The vorticity at which a superconducting disc nucleates in a non-uniform field

The linearized Ginzburg–Landau operator H = (−i∇ − A)² acts on the continuum disc r < 1, with ∂ψ/∂r = −½ψ at r = 1. The field is B = 2 − 4r², so A_φ = r − r³. Which angular factor e^(imφ) has the lowest level E, and what is E?

Bounds are rounded outwards (lower ones down, upper ones up). Gaps come from the printed numbers.

The enclosed flux is Φ = r² − r⁴ quanta, and sector m has the potential (m − Φ)²/r². Since 0 ≤ Φ ≤ 0.25, any m < 0 or m > 1 has a higher potential everywhere than the nearer of those two, and can't be lowest. Put x = r² and write the radial function as r^|m| f(x). For f > 0 obeying the boundary conditions, a sector's lowest level lies within the range of Hf/f (Barta). When its numerator and denominator are expanded in x^j(1 − x)^(n − j), with n the larger degree, Hf/f is a weighted mean of the ratios of their coefficients. Numerical solutions suggest separating the sectors at 2.8.

m = 0: Hf = −4x f″ − 4f′ + (x − 2x² + x³)f, with f′(1) = −(1/4)f(1).
  f = 5 − x, f′ = −1,
  Hf/f = (4 + 5x − 11x² + 7x³ − x⁴)/(5 − x).
The ratios are 4/5 ≈ 0.80, 21/19 ≈ 1.11, 28/27 ≈ 1.04, 16/17 ≈ 0.94, 4/4 ≈ 1.00, all below 2.8.

m = 1: Hf = −4x f″ − 8f′ − (2 − 3x + 2x² − x³)f, with f′(1) = −(3/4)f(1).
  f = 8 − 5x + x², f′ = −5 + 2x,
  Hf/f = (24 + 10x − 33x² + 21x³ − 7x⁴ + x⁵)/(8 − 5x + x²).
The ratios are 24/8 ≈ 3.00, 130/35 ≈ 3.71, 247/61 ≈ 4.05, 222/53 ≈ 4.19, 96/23 ≈ 4.17, 16/4 ≈ 4.00, all above 2.8.

So the ground state has m = 0. Polynomials fitted to flatten Hf/f about the numerical energies, checked exactly, for it and for m = 1, which lies about 2.97 higher:
degree | E ≥ | E ≤ | m = 1 level ≥ | ≤ | E's gap/splitting | seconds
3 | 0.933 | 1.006 | 3.86 | 4.01 | 0.025 | 0.009
4 | 0.9698 | 0.9740 | 3.928 | 3.949 | 0.0014 | 0.01
6 | 0.971971 | 0.972011 | 3.93882 | 3.93897 | 1.3e-5 | 0.02
8 | 0.97199157 | 0.97199177 | 3.93889326 | 3.93889422 | 6.7e-8 | 0.03

The candidate sectors' lowest levels are about 0.972 (m = 0) and 3.939 (m = 1).

The lowest sector as B is scaled:
factor | m | lower | upper
0.3 | 0 | 0.8928 | 0.8929
0.55 | 0 | 0.9113 | 0.9114
0.85 | 0 | 0.9478 | 0.9479
1 | 0 | 0.9719 | 0.9720
1.1 | 0 | 0.9902 | 0.9903